Quantum bond vibrations in an acyclic C₁₃H₁₅⁺ skeleton

In a Su–Schrieffer–Heeger model without Coulomb terms, 12 π electrons in all, each of spin ½, move on 13 carbon atoms, bonded along 1–2–3–4–5–6–7–8–9, 4–12–13, 5–11, 6–10. The one-electron matrix h has −t on each of the 12 bonds, and each t is the coordinate of its own untruncated oscillator, with the potential (t − 1)²/κ and the quantum ω. In units of an unstrained bond's hopping, κ = 0.8 and ω = 0.05. Enclose the ground energy E, counted from the free oscillators' zero-point energy.

Bounds are rounded outwards (lower ones down, upper ones up), and both terms of a bond's energy are rounded so as to lower it. The tables' gaps come from the printed numbers.

At t = 1, det(x + h) = x(x¹² − 12x¹⁰ + 52x⁸ − 102x⁶ + 92x⁴ − 33x² + 3). The occupied Hückel levels are −2.230, −1.765, −1.346, −1.181, −0.756, −0.366, which give −15.288. A Lewis structure that doubles 1–2, 3–4, 5–11, 6–10, 8–9, 12–13, at t = 1.8, gives E ≤ −6·2.8 = −16.8.

At any geometry the electrons' energy is at least −tr|X| − μ, with X = h − μ, and tr|X| ≤ tr(A + XA⁻¹X)/2 for every matrix A > 0. That is quadratic in the t's, so H lies above a set of softened harmonic oscillators. For μ = 0 and a diagonal A, each atom adds −A/2. A bond gains −ct², with c the mean of 1/A on its two atoms, and its ground energy is −c/(1 − κc) + (ω/2)(√(1 − κc) − 1).
A = 2.2, as in McClelland's bound, gives E ≥ −13·1.1 − 12(0.7143 + 0.0051) = −22.9328. Better, take A = 1.7 on the five atoms with one bond, 2.2 on the five atoms with two bonds and 2.6 on the three atoms with three bonds:
three bonds of type 1–2: c = 195/374, 1 − κc = 109/187, energy −0.8945 − 0.006
two bonds of type 1–3: c = 215/442, 1 − κc = 135/221, energy −0.7963 − 0.0055
two bonds of type 2–2: c = 5/11, 1 − κc = 7/11, energy −0.7143 − 0.0051
three bonds of type 2–3: c = 60/143, 1 − κc = 95/143, energy −0.6316 − 0.0047
two bonds of type 3–3: c = 5/13, 1 − κc = 9/13, energy −0.5556 − 0.0042
So E ≥ −(5·1.7 + 5·2.2 + 3·2.6)/2 − 3·0.9005 − 2·0.8018 − 2·0.7194 − 3·0.6363 − 2·0.5598 = −22.4224.

From above, relaxing the bonds to t = 1 + κp, with p the bond order, moves the levels to −3.18, −2.65, −2.09, −1.91, −1.35, −0.80, at an elastic cost of 4.393. From the unrounded levels, that determinant gives E ≤ −19.590, and mixing in states with one phonon and one electron–hole pair gives E ≤ −19.610 (30 ms). The unrounded levels' HOMO–LUMO gap goes from 0.366 to 0.796. The tables give upper minus lower bound relative to the upper bound's gain over Hückel, here 4.322. The choice A = |X|, with μ at the Fermi level, makes the inequality exact at one geometry. At the relaxed one its diagonal is 1.59, 2.11, 1.87, 2.22, 2.31, 2.37, 1.71, 2.14, 1.46, 1.38, 1.53, 2.08, 1.63. The first two rows are worked above, and the last bound is a separate certificate with a full matrix A.
A | E ≥ | gap
a number | −22.9328 | 77%
by number of bonds | −22.4224 | 65%
|X| with every t ≈ 1.51 | no bound: the oscillators are unstable | undefined
|X| at the relaxed geometry | no bound: the oscillators are unstable | undefined
optimized (50 ms) | −19.713 | 2.4%

The optimized A leaves frequencies of 0.28, 0.36, 0.39, 0.49, 0.53, 0.61, 0.70, 0.76, 0.77, 0.78, 0.80, 0.82 times ω. Against the determinant it loses 0.123, 3.7% of that in the potential's minimum and 96.3% in zero-point energy, while the phonon admixture gains 0.020. Uncertified:
bonds | Hückel p | relaxed t | mean t in the lower bound
1–2 | 0.86 | 1.73 | 1.72
2–3 | 0.51 | 1.32 | 1.33
3–4 | 0.72 | 1.65 | 1.63
4–5 | 0.40 | 1.27 | 1.27
4–12 | 0.44 | 1.28 | 1.29
5–6 | 0.37 | 1.24 | 1.24
5–11 | 0.83 | 1.71 | 1.70
6–7 | 0.54 | 1.42 | 1.42
6–10 | 0.73 | 1.62 | 1.62
7–8 | 0.59 | 1.45 | 1.44
8–9 | 0.78 | 1.65 | 1.65
12–13 | 0.89 | 1.75 | 1.74

one change | range of relaxed t | E ≥, relaxed A | E ≥, optimized A | E ≤ | gap
ω = 0.03 | as above | unstable | −19.665 | −19.602 | 1.5%
ω = 0.3 | as above | unstable | −20.246 | −19.697 | 12%
ω = 0.5 | as above | unstable | −20.628 | −19.755 | 20%
ω = 1 | as above | unstable | −21.497 | −19.872 | 35%
κ = 0.1 | 1.04 to 1.09 | −15.836 | −15.836 | −15.818 | 3.4%
κ = 0.2 | 1.07 to 1.18 | −16.384 | −16.384 | −16.352 | 3.0%
κ = 0.3 | 1.10 to 1.27 | −16.934 | −16.933 | −16.888 | 2.8%
κ = 1.2 | 1.32 to 2.14 | unstable | −21.980 | −21.830 | 2.3%
κ = 1.5 | 1.38 to 2.43 | unstable | −23.716 | −23.515 | 2.4%